Ising model on the Cairo pentagonal lattice, with J₁, J₂, J₃ and J₆

The infinite Cairo pentagonal lattice has sites (0,0), (4,4) of type A and (1,−3), (−3,−1), (3,1), (−1,3) of type B, repeated with periods (8,0) and (0,8), with metric R² = x² + y². Each site has a spin σ = ±1, and H = Σ J σᵢσⱼ, counting each pair once, with couplings labelled by symmetry class.

class | R² | example | pairs per site
1 | 8 | (5,−1) to (3,1), B–B | 1/3
2 | 10 | (0,0) to (3,1), A–B | 4/3
3 | 20 | (3,1) to (−1,3), B–B | 4/3
6 | 40 | (−3,−1) to (3,1), B–B | 2/3

Bound the ground-state energy per site, E₀, for (J₁, J₂, J₃, J₆) = (−10, 6, 2, 3), (−3, −2, 1, 1), (5, 2, 1, 1), (3, −2, 2, 1) and (3, 1, −1, 3).

With spatial averages C = ⟨σᵢσⱼ⟩, the energy per site is E = (1/3)J₁C₁ + (4/3)J₂C₂ + (4/3)J₃C₃ + (2/3)J₆C₆. An inequality that holds in every state of a small cluster can be averaged over all the cluster's symmetry images. That makes it a linear constraint on these moments in any configuration, periodic or not. Below, a, b, c, … are the values on a cluster's sites, in order, and brackets give the classes of their pairs. Each step adds a constraint that the last optimum violates, and minimizes E again. The steps were picked from a wider search, with the final certificate known.

For (−10, 6, 2, 3), E = −(10/3)C₁ + 8C₂ + (8/3)C₃ + 2C₆. Term by term, E ≥ −16 at the moments (C₁, C₂, C₃, C₆) = (1, −1, −1, −1).
On the right triangle a (0,0), b (3,1), c (−1,3) [ab, ac in class 2; bc in 3], ⟨(a+b+c)²⟩ = 3 + 4C₂ + 2C₃ ≥ 1, as the sum is odd, so L₁ = 1 + 2C₂ + C₃ ≥ 0. It was −2 at the last optimum; now linear programming gives E ≥ −32/3 at (1, −1, 1, −1).
On the straight row a (−3,−1), b (0,0), c (3,1) [ab, bc in 2; ac in 6], (a+b+c)² ≥ 1 gives L₂ = 1 + 2C₂ + C₆ ≥ 0. It was −2; now E ≥ −8 at (1, 0, −1, −1).
On (1,−3), (3,1), (−1,3) [ab, bc in 3; ac in 6], (a+b+c)² ≥ 1 gives L₃ = 1 + 2C₃ + C₆ ≥ 0. It was −2; now E ≥ −68/9 at (1, −1/3, −1/3, −1/3).
On the centred square a (1,−3), b (−3,−1), c (0,0), d (3,1), e (−1,3) [ac, bc, cd, ce in 2; ab, ad, be, de in 3; ae, bd in 6], ⟨(a+b+c+d+e)²⟩ = 5 + 8C₂ + 8C₃ + 4C₆ ≥ 1, so L₄ = 1 + 2C₂ + 2C₃ + C₆ ≥ 0. It was −2/3; now E ≥ −22/3 at (1, −1/2, 0, 0).
The certificate is E + 22/3 = 2L₁ + (5/3)L₂ + (1/3)L₄ + (10/3)(1 − C₁), in which no term is negative. From above, a search of periodic cells suggests σ = −1 only where y ≡ 0, 3, 5, 7, 9, 12 mod 16 (12-site cell). Per cell 0 of 4, 12 of 16, 8 of 16 and 4 of 8 pairs are antiparallel, which matches the optimum, so E₀ = −22/3.
Relative to the ordering energy (a uniformly random configuration’s energy minus this one’s), 22/3, the gap went 118%, 45%, 9.1%, 3.0%, 0, and dropping one constraint reopens it to 27% (L₁), 45% (L₂) or 3.0% (L₄). For general couplings the multipliers are (2J₂ − 2J₆)/3 on L₁, (J₂ − 2J₃ + J₆)/3 on L₂, (2J₃ + J₆ − J₂)/3 on L₄ and −J₁/3 on (1 − C₁). Varying J₆ alone, the proof holds for 2 ≤ J₆ ≤ 6. Below 2 the structure is beaten by σ = +1 on type A and σ = −1 on type B, with moments (1, −1, 1, 1). Above 6 it is beaten by σ = +1 only where x + y ≡ 2, 6, 12 mod 16 (12-site cell), with moments (1, 0, 0, −1).

For (−3, −2, 1, 1), E = −C₁ − (8/3)C₂ + (4/3)C₃ + (2/3)C₆. With L₁ to L₄, E ≥ −13/3 at (1, 1, −1, 1).
On the sites of L₁, (b+c−a)² ≥ 1 gives L₅ = 1 − 2C₂ + C₃ ≥ 0. It was −2; now E ≥ −3 at (1, 1, 1, −1).
On the sites of L₂, (a−b+c)² ≥ 1 gives L₆ = 1 − 2C₂ + C₆ ≥ 0. It was −2; now E ≥ −23/9 at (1, 1/3, −1/3, −1/3).
On the sites of L₄, ⟨(a+b−c+d+e)²⟩ = 5 − 8C₂ + 8C₃ + 4C₆ ≥ 1, so L₇ = 1 − 2C₂ + 2C₃ + C₆ ≥ 0. It was −2/3; now E ≥ −7/3 at (1, 1/2, 0, 0).
The certificate is E + 7/3 = (2/3)L₅ + (1/3)L₆ + (1/3)L₇ + (1 − C₁). Take σ = +1 only where x + y ≡ 4 mod 16 (12-site cell). Per cell 0 of 4, 4 of 16, 8 of 16 and 4 of 8 pairs are antiparallel, which matches the optimum, so E₀ = −7/3.
Relative to the ordering energy, 7/3, the gap went 86%, 29%, 9.5%, 0, and dropping one constraint reopens it to 29% (L₅), 29% (L₆) or 9.5% (L₇). As C₃ = −(1/2)L₆ + (1/2)L₇, any configuration within ε of E₀ has −(3/2)ε ≤ C₃ ≤ (3/2)ε.

For (5, 2, 1, 1), E = (5/3)C₁ + (8/3)C₂ + (4/3)C₃ + (2/3)C₆. With L₁ to L₇, E ≥ −3 at (−1, −1/2, 0, 0).
The certificate is E + 3 = (2/3)L₁ + (1/3)L₂ + (1/3)L₄ + (5/3)(1 + C₁). Take σ = −1 only at (0,0), (−5,1), (3,1), (7,3), (−4,4), (1,5), with periods (8,8), (8,−8) (12-site cell). Per cell 4 of 4, 12 of 16, 8 of 16 and 4 of 8 pairs are antiparallel, which matches the optimum, so E₀ = −3.
Relative to the ordering energy, 3, dropping one constraint reopens the gap to 22% (L₁), 22% (L₂) or 7.4% (L₄). The simpler choice of σ = −1 only where x ≡ 1 mod 4 (6-site cell) has moments (−1, 0, 0, −1), so the certificate's nonzero term is L₁ = 1, and it lies (2/3)·1 = 2/3 above the lower bound.

For (3, −2, 2, 1), E = C₁ − (8/3)C₂ + (8/3)C₃ + (2/3)C₆. With L₁ to L₇, E ≥ −3 at (−1, 0, −1, 1).
On (3,1), (−1,3), (1,5) [bc in 1; ab, ac in 3], (a+b+c)² ≥ 1 gives L₈ = 1 + C₁ + 2C₃ ≥ 0. It was −2; now E ≥ −7/3 at (−1, 1/2, 0, 0).
The certificate is E + 7/3 = (2/3)L₅ + (2/3)L₇ + (1/3)L₈ + (2/3)(1 + C₁). Take σ = −1 only at (−3,−1), (0,0), (3,1), (−1,3), (7,3), (4,4), with periods (8,8), (8,−8) (12-site cell). Per cell 4 of 4, 4 of 16, 8 of 16 and 4 of 8 pairs are antiparallel, which matches the optimum, so E₀ = −7/3.
Relative to the ordering energy, 7/3, the gap went 29%, 0, and dropping one constraint reopens it to 29% (L₅) or 29% (L₈). Dropping just L₇ costs nothing. For general couplings the multipliers are (−2J₂ − 2J₆)/3 on L₅, 2J₆/3 on L₇, (J₂ + 2J₃ − J₆)/3 on L₈ and (J₁ − J₂ − 2J₃ + J₆)/3 on (1 + C₁). Varying J₂ alone, the proof holds for −3 ≤ J₂ ≤ −1. Above −1 the structure is beaten by σ = −1 only where x ≡ 1 mod 4 (6-site cell), with moments (−1, 0, 0, −1).

For (3, 1, −1, 3), E = C₁ + (4/3)C₂ − (4/3)C₃ + 2C₆. With L₁ to L₈, E ≥ −13/3 at (−1, 0, 1, −1).
On the sites of L₃, (a−b+c)² ≥ 1 gives L₉ = 1 − 2C₃ + C₆ ≥ 0. It was −2; now E ≥ −3 at (−1, 0, 0, −1).
The certificate is E + 3 = (2/3)L₂ + (2/3)L₉ + (1 + C₁) + (2/3)(1 + C₆). Take σ = −1 only where x ≡ 1 mod 4 (6-site cell). Per cell 2 of 2, 4 of 8, 4 of 8 and 4 of 4 pairs are antiparallel, which matches the optimum, so E₀ = −3.
Relative to the ordering energy, 3, the gap went 44%, 0, and dropping one constraint reopens it to 44% (L₉). Dropping just L₂ costs nothing. In this structure (0,0) and (4,4) and their periodic copies can each change at no cost, and no two share a term, so the residual entropy is at least (1/3) ln 2 per site.

The searches whose results were kept took 0.3 s.